Bounds on the magnetization curve of the spin-1/2 Heisenberg antiferromagnet on a bond-depleted diamond lattice, J = (1/3, 1/3, 1)

Spins 1/2 sit on an infinite diamond lattice with 1/3 of its bonds removed. Its 3D cell has six sites (A1, A2, B1 to B4), and B2(0,1,1) is B2 shifted by (0,1,1) cells. Each cell's eight bonds form three symmetry classes:
class 1, J₁ = 1/3: A1–B1, A1–B4, A2–B2, A2–B3 (making three-site paths)
class 2, J₂ = 1/3: B1–B2(0,1,1), B3–B4(1,0,1) (making dimers)
class 3, J₃ = 1: A1–A2, A1–A2(−1,0,0) (making chains)
H = Σ J Sᵢ·Sⱼ − h Σ Sᶻᵢ counts each bond once, with ħ = 1. Bound the ground-state energy per site e at every h ≥ 0, and the field h* at which all spins become polarized.

Decimal bounds and ranges are rounded outwards (lower ends down, upper ends up). Gaps and the trial energy's size come from the rounded bounds.

Let c₁, c₂, c₃ be the mean of ⟨S·S⟩ over each class, and m that of ⟨Sᶻ⟩, which by site letter is m = (1/3)m(A) + (2/3)m(B). Then e = (2/9)c₁ + (1/9)c₂ + (1/3)c₃ − hm. A piece with total spin T has Tᶻ ≤ T, so any rising line under its levels, plotted against T, is an operator inequality in Tᶻ. Averaged over the piece's symmetry copies, it holds for these means in any state. S₁, S₂, … are a piece's spins as listed, and a sum of spins shares its letter with its quantum number.

The bond A1–B1 has levels −3/4, 1/4 at T = 0, 1, so c₁ ≥ max[−3/4, m(A) + m(B) − 3/4].
The bond B1–B2(0,1,1) likewise gives c₂ ≥ max[−3/4, 2m(B) − 3/4].
The bond A1–A2 likewise gives c₃ ≥ max[−3/4, 2m(A) − 3/4].
(a) On the three-arm star {A1, A2, B1, A2(−1,0,0)}, K = S₂+S₃+S₄ and T = S₁+K give S₁·K = (1/2)T(T+1) − (1/2)K(K+1) − 3/8. Its lowest level for each T is −3/4, −5/4, 3/4 at T = 0, 1, 2, and Tᶻ averages to 3m(A) + m(B). So
  c₁ + 2c₃ ≥ max[−5/4, 6m(A) + 2m(B) − 13/4].
(b) On the two-arm star {A1, B1, B4}, K = S₂+S₃ and T = S₁+K give S₁·K = (1/2)T(T+1) − (1/2)K(K+1) − 3/8. Its lowest level for each T is −1, 1/2 at T = 1/2, 3/2, and Tᶻ averages to m(A) + 2m(B). So
  2c₁ ≥ max[−1, (3/2)m(A) + 3m(B) − 7/4].
(c) The two-arm star {A1, A2, A2(−1,0,0)} has the levels of (b), and Tᶻ averages to 3m(A). So
  2c₃ ≥ max[−1, (9/2)m(A) − 7/4].

Minimizing e under these, with c₁ ≤ 1/4, c₂ ≤ 1/4, c₃ ≤ 1/4, |m(A)| ≤ 1/2 and |m(B)| ≤ 1/2, gives a broken line:
h | optimal c₁, c₂, c₃ | optimal m(A), m(B) | e ≥
0 to 1/3 | −1/2, −3/4, −3/8 | 3/16, 0 | −23/72 − (1/16)h
1/3 to 4/9 | −1/2, −5/8, −3/8 | 3/16, 1/16 | −11/36 − (5/48)h
4/9 to 25/48 | −13/44, −5/44, −21/44 | 3/22, 7/22 | −47/198 − (17/66)h
25/48 to 5/6 | −1/4, −1/24, −1/2 | 1/8, 17/48 | −49/216 − (5/18)h
5/6 to 5/2 | −1/32, 1/4, −1/2 | 1/8, 1/2 | −7/48 − (3/8)h
above 5/2 | 1/4, 1/4, 1/4 | 1/2, 1/2 | 1/6 − (1/2)h
As e is concave in h, and its slope is at least −1/2, only the corners need proof, each by a positive combination of the inequalities. For example:
  h = 0: e = (1/9)c₂ + (1/6)(c₁ + 2c₃) + (1/18)c₁ ≥ −1/12 − 5/24 − 1/36 = −23/72
  h = 25/48: e = (1/9)(c₂ − 2m(B)) + (1/18)(c₃ − 2m(A)) + (5/36)(c₁ + 2c₃) + (1/48)(4c₁ − 3m(A) − 6m(B)) ≥ −1/12 − 1/24 − 25/144 − 7/96 = −107/288
  h = 5/2: e = (10/9)(−m(B)) + (1/9)(c₂ − 2m(B)) + (1/3)(c₃ − 2m(A)) + (1/18)(4c₁ − 3m(A) − 6m(B)) ≥ −5/9 − 1/12 − 1/4 − 7/36 = −13/12

Trial states give upper bounds. In the cone state the spins have azimuth 0° at A1, 180° at A2, 180° at B1, 0° at B2, 0° at B3, 180° at B4 in every cell, and one polar angle θ. So e ≤ −(1/6) sin²θ + (1/6) cos²θ − (1/2)h cos θ, which is least at cos θ = (3/4)h, up to 1.
State 1 has A1, B2 and B3 down and the rest up: c₁ = −1/4, c₂ = −1/4, c₃ = −1/4 and m = 0, so e ≤ −1/6.
State 2 has A1 down and the rest up: c₁ = 0, c₂ = 1/4, c₃ = −1/4 and m = 1/3, so e ≤ −1/18 − (1/3)h.
State 3 has all spins up: c₁ = 1/4, c₂ = 1/4, c₃ = 1/4 and m = 1/2, so e ≤ 1/6 − (1/2)h.

The pieces are added one at a time below. Gaps are relative to 0.166, the size of the trial energy at h = 0. The last column is what the inequalities allow once e is at most the trial energy, before that is rounded.
h | e ≥ from bonds | with (a) | with (b) | with (c) | e ≤ | gap | m over its saturated value
0 | −0.500 | −0.334 | −0.320 | −0.320 | −0.166 (state 1) | 93% | ≤ 0.70
0.5 | −0.500 | −0.373 | −0.367 | −0.367 | −0.222 (state 2) | 87% | ≤ 0.87
1 | −0.612 | −0.556 | −0.544 | −0.521 | −0.388 (state 2) | 80% | 0.14 to 0.93
1.5 | −0.778 | −0.739 | −0.724 | −0.709 | −0.583 (state 3) | 76% | 0.43 to 1.00
2 | −0.945 | −0.923 | −0.904 | −0.896 | −0.833 (state 3) | 38% | 0.64 to 1.00

Above h = 5/2 the lower bound equals the polarized state's energy, so h* ≤ 5/2. The cone is lower than that state up to h = 4/3. Small tilts εu, with u = 9, −9, −1, 1, 1, −1 on A1, A2, B1, B2, B3, B4, do better. As Σ(uᵢ − uⱼ)² is 400, 8 and 648 by class, they change a cell's energy by ε²/2 times hΣSᵢuᵢ² − ΣJSᵢSⱼ(uᵢ − uⱼ)² = 83h − 196, which is negative for h < 196/83. So 2.361 ≤ h* ≤ 2.500.